Band minimum with Rashba spin–orbit coupling, in a hexagonal lattice with plane group p31m

A spin-½ particle in the infinite plane has H = p² + 0.5 p₁σy − 0.5 p₂σx + V, where p₁ and p₂ are the components of −i∇ along ∇x and across it (on the side of ∇y), and

V = 0.3 C₁ − 0.4 C₂
C₁ = sin(2x − y) − sin(x − 2y) − sin(x + y)
C₂ = cos 2x + cos 2y + cos(2x − 2y)

The coordinates are the phases bᵢ·r of the cell's reciprocal basis, so ∇² = ∂x² + ∂x∂y + ∂y², with energies in units of ħ²b₁²/2m. Reciprocal vectors G = (h, j) have integer entries, and |G|² = h² + hj + j². Bound its least energy E₁ over all Bloch vectors.

Bounds are rounded outwards (lower ones down, upper ones up), and squared distances are rounded up. Percentages come from the printed numbers.

Term by term V ≥ −(0.3×3 + 0.4×3) = −2.1, and subdividing the cell proves V ≥ v = −1.42. First bound E₀, the least energy of p² + V, whose eigenfunction is positive and so fully symmetric.

function | t = p² | mean square
f₁ = 1 | 0 | 1
f₂ = sin(2x − y) − sin(x − 2y) − sin(x + y) | 3 | 3/2
f₃ = cos 2x + cos 2y + cos(2x − 2y) | 4 | 3/2
f₄ = sin(3x − 2y) + sin(3x − y) − sin(2x − 3y) − sin(2x + y) − sin(x − 3y) − sin(x + 2y) | 7 | 3
f₅ = cos(4x − 2y) + cos(2x − 4y) + cos(2x + 2y) | 12 | 3/2
f₆ = sin(4x − 3y) + sin(4x − y) − sin(3x − 4y) − sin(3x + y) − sin(x − 4y) − sin(x + 3y) | 13 | 3
f₇ = cos 4x + cos 4y + cos(4x − 4y) | 16 | 3/2

C₁f₁ = f₂
C₂f₁ = f₃
Vf₁ = 0.3 f₂ − 0.4 f₃
C₁f₃ = −(1/2) f₄ + (1/2) f₆
C₂f₃ = (3/2) f₁ + f₃ + f₅ + (1/2) f₇
Vf₃ = −0.6 f₁ − 0.4 f₃ − 0.15 f₄ − 0.4 f₅ + 0.15 f₆ − 0.2 f₇

Orthogonal to f₁ and f₃, p² + V ≥ t + v ≥ 1 − 1.42 = −0.42. So E = −0.421 is a lower bound if the Schur complement of p² + V − E on f₁ and f₃ is nonnegative. Each other function lowers that by at most the product of its couplings over t + v − E, which leaves [[a, b], [b, c]], with
a = 0.421 − 0.135/2.001 ≥ 0.3535
c = 6.0315 − 0.0675/6.001 − 0.24/11.001 − 0.0675/12.001 − 0.06/15.001 ≥ 5.9888
b = −0.6
As a > 0 and ac ≥ b², E₀ ≥ −0.421. From above, f₁ + u f₃ has energy (−1.2 u + 5.4 u²)/(1 + 1.5 u²), and u = 0.11 gives E₀ ≤ −0.065. More functions give −0.10971 ≤ E₀ ≤ −0.10970.

Without V the least energy is min [p² − 0.5 |p|] = −0.0625, so E₁ ≥ −1.4825. Multiplying the minimizing spinor plane wave by that eigenfunction gives E₁ ≤ E₀ − 0.0625 ≤ −0.1722. Completing squares, H = (p₁ + 0.25σy)² + (p₂ − 0.25σx)² − 0.125 + V. A gauge field, even a matrix one, can't bring the kinetic energy below that of the spinor's modulus, so this diamagnetic inequality gives E₁ ≥ E₀ − 0.125 ≥ −0.2348. Or give a share s of p² to the spin terms and the rest to V, and add the two parts' least energies. These rows include the best of s = 0.1, 0.2, …, 0.9:

s | spin part ≥ | lattice part ≥ | E₁ ≥
0.2 | −0.3125 | −0.1381 | −0.4506
0.4 | −0.1563 | −0.1852 | −0.3415
0.6 | −0.1042 | −0.2774 | −0.3816

V's symmetries, with the spin turned to match, and time reversal leave 1/12 of the zone, a triangle with corners Γ = (0, 0), M = (1/2, 0) and K = (1/3, 1/3). Keep 146 spinor waves, and use H ≥ p² − 0.5 |p| − 1.42 on the rest, with |p| ≥ |G| − max |k|, in a Schur complement at energy 0.4, to get a lower matrix. Cut the domain into cells, and let μ be the lower matrix's least eigenvalue at k, which is at most the lowest band there. For any point c, μ − |k − c|² is concave in k, so its least value at the corners bounds the whole cell. With rounded entries, eight triangles give E₁ ≥ −0.1813:

corners | μ there | c | squared distance to c | least difference
Γ, (1/4, 0), (1/12, 1/12) | −0.1185, −0.1765, −0.1661 | (0.21, 0.02) | 0.0487, 0.0012, 0.0121 | −0.1782
(1/12, 1/12), (1/6, 1/24), (1/6, 1/6) | −0.1661, −0.1732, −0.1752 | (0.17, 0.11) | 0.0106, 0.0050, 0.0031 | −0.1783
(1/6, 1/24), (5/24, 1/12), (1/6, 1/6) | −0.1732, −0.1764, −0.1752 | (0.17, 0.11) | 0.0050, 0.0012, 0.0031 | −0.1783
(1/6, 1/24), (1/4, 0), (5/24, 1/12) | −0.1732, −0.1765, −0.1764 | (0.23, 0.04) | 0.0040, 0.0012, 0.0015 | −0.1779
(1/6, 1/6), M, K | −0.1752, −0.1193, −0.0800 | (0.22, 0.14) | 0.0022, 0.0588, 0.0722 | −0.1781
(1/4, 0), (7/24, 1/24), (1/6, 1/6) | −0.1765, −0.1727, −0.1752 | (0.21, 0.08) | 0.0048, 0.0051, 0.0057 | −0.1813
(1/4, 0), M, (1/3, 1/12) | −0.1765, −0.1193, −0.1606 | (0.26, 0.01) | 0.0003, 0.0553, 0.0162 | −0.1768
(7/24, 1/24), (1/3, 1/12), (1/6, 1/6) | −0.1727, −0.1606, −0.1752 | (0.22, 0.11) | 0.0050, 0.0106, 0.0031 | −0.1783

Ritz's value at (1/4, 0) gives E₁ ≤ −0.176472. The slack is the distance to the best upper bound, as a share of E₀ − E₁ ≈ 0.0668. Now bisect the worst cell repeatedly, each half keeping its parent's bound if that is better. Here the corner values and distances aren't rounded.

method | E₁ ≥ | slack | time
diamagnetic | −0.2348 | 87% | –
sharing, s = 0.4 | −0.3415 | 247% | –
one triangle | −0.1872 | 16% | 14 ms
eight triangles | −0.1811 | 6.9% | 0.2 s
30 triangles | −0.17681 | 0.51% | 0.6 s
120 triangles | −0.176505 | 0.049% | 2.5 s

So −0.176505 ≤ E₁ ≤ −0.176472. At Γ the band is at least −0.1185, so the minimum isn't there. The spin terms gain between 1.06 and 1.07 times what they do without V. At other couplings:

spin–orbit terms times | E₀ − E₁ | without V | a near-best k
0.5 | [0.0166, 0.0167] | 0.0156 | (0.13, 0)
1 | [0.0667, 0.0669] | 0.0625 | (0.25, 0)
1.5 | [0.1509, 0.1510] | 0.1406 | (0.38, 0)